Closed-walk bounds for the Γ-matrix Kitaev model on a bond-depleted simple cubic lattice, K = (2, 2, 3, 1)

Spins 3/2, each with five anticommuting Hermitian matrices Γ that square to 1, sit on an infinite simple cubic lattice with 1/3 of its bonds removed. Its 3D cell has four sites (A1, A2, B1, B2), and A2(1,0,0) is A2 shifted by (1,0,0) cells. Each cell's eight bonds form four symmetry classes:
class 1, K₁ = 2: A1–A2, A1–A2(1,0,0) (making chains)
class 2, K₂ = 2: A1–A2(0,1,0), A1–A2(1,1,0) (making chains)
class 3, K₃ = 3: B1–B2, B1–B2(1,0,0) (making chains)
class 4, K₄ = 1: A1–B1, A2–B2(0,−1,1) (making dimers)
A site uses a different Γ for each of its bonds in H = Σ K ΓᵢΓⱼ. Bound the ground-state energy per site, e, without assuming a flux sector.

Bounds are rounded outwards (lower ones down, upper ones up), and any percentage after “over” down. Gaps come from the printed bounds.

Kitaev's mapping turns H into free Majorana fermions with conserved bond signs uᵢⱼ = −uⱼᵢ = ±1. For the best signs, e = −⟨|ε|⟩/2, averaged over the eigenvalues ε of Mᵢⱼ = iKuᵢⱼ. Row sums show |ε| ≤ 9. The moments μₙ = ⟨εⁿ⟩ count closed walks, and odd loops cancel against their reverses. Let w₁, w₂, w₃, w₄, w₅ be the mean product of iu around these loops, from −1 (π flux) to 1:
w₁: A1–A2(1,0,0)–A1(1,0,0)–A2(1,1,0), two squares a cell
w₂: A1–A2(1,0,0)–A1(1,−1,0)–A2(2,0,0)–A1(1,0,0)–A2(1,1,0), two hexagons a cell
w₃: A1–A2(1,0,0)–A1(1,0,0)–A2(1,1,0)–A1(0,1,0)–A2(0,1,0), two hexagons a cell
w₄: A1–B1–B2(1,0,0)–B1(1,0,0)–A1(1,0,0)–A2(1,0,0), two hexagons a cell
w₅: A1–B1–B2(1,0,0)–B1(1,0,0)–A1(1,0,0)–A2(1,1,0), two hexagons a cell
With ΣK² = 17 at A1 and 19 at B1,
  μ₂ = 18
  μ₄ = 536 + 64w₁
  μ₆ = 18534 + 4992w₁ + 384w₂ + 384w₃ + 216w₄ + 216w₅
  μ₈ = 693728 + 305408w₁ + 41984w₂ + 41984w₃ + 23040w₄ + 23040w₅ + 27136v
where −1 ≤ v ≤ 1 averages the 26 further loops a cell that 8 steps can trace.

Cauchy–Schwarz gives e ≥ −√μ₂/2 ≥ −2.1214. An even polynomial that touches t = |ε| from above at 3 and 6 uses more:
  32076 + 6075t² − 108t⁴ + t⁶ − 26244t = (t − 3)²(t − 6)²(99 + 18t + t²) ≥ 0.
Averaging gives 26244⟨|ε|⟩ ≤ 102072 − 1920w₁ + 384w₂ + 384w₃ + 216w₄ + 216w₅, which is at most 105192, at w₁ = −1, w₂ = 1, w₃ = 1, w₄ = 1 and w₅ = 1. So e ≥ −487/243 > −2.0042.

For a trial sector, take u = 1 along each bond as listed, but −1 on A1–A2(1,1,0), A1(1,0,0)–A2(2,1,0) and B1(1,0,0)–B2(1,0,0), repeated by (2,0,0), (0,1,0) and (0,0,1). Then w₁ = −1, w₂ = 1, w₃ = 1, w₄ = 0 and w₅ = 0, and this sector has μ₄ = 472 and μ₆ = 14310. Hölder's inequality gives e ≤ −√(μ₂³/μ₄)/2 ≤ −1.7575, and polynomials under |ε| of degree 8 and 32 give −1.8901 and −1.9485. An uncertified band sum is −1.9529.

Any even polynomial above |ε| on [0, 9] bounds e from below once every loop is given its worst flux. A linear program picks one of each degree, and Sturm's theorem checks it. The last two columns describe the uncertified optimum, and like the gap they use the loop relations.
degree | loop types | e ≥ | with loop relations | relative gap to −1.9485 | touches at t | w₁, w₂, w₃, w₄
2 | 0 | −2.1214 | −2.1214 | 8.9% | 4.2 | –
4 | 1 | −2.0688 | −2.0688 | 6.2% | 4.0, 9.0 | −1
6 | 5 | −2.0035 | −1.9928 | 2.3% | 2.7, 5.7 | −1, 1, 1, −1
8 | 14 | −2.0024 | −1.9865 | 2.0% | 2.6, 5.5, 9.0 | −1, 1, 1, 1
10 | 74 | −2.0024 | −1.9707 | 1.1% | 2.0, 4.6, 6.2 | −0.98, 1, 1, 0.01
Loops of types 1 and 4 merge into one of type 5, whose sign is their product. That relation requires −w₁ + w₄ + w₅ ≤ 1. Without the relations, the optimum at degree 6 has w₁ = −1, w₄ = 1 and w₅ = 1, which makes the left side 3.

The best lower bound is the table's entry for degree 10 with loop relations, from a separate polynomial that isn't printed. So −1.9707 ≤ e ≤ −1.9485. At degree 10 with the loop relations, w₁ ≥ −0.43 would force e ≥ −1.9482, so over 71% of those squares have π flux; and w₂ ≤ 0.13 would force e ≥ −1.9483, so over 56% of those hexagons have zero flux; and w₃ ≤ 0.13 would force e ≥ −1.9483, so over 56% of those hexagons have zero flux. Only w₁, w₂ and w₃ were tested in this way.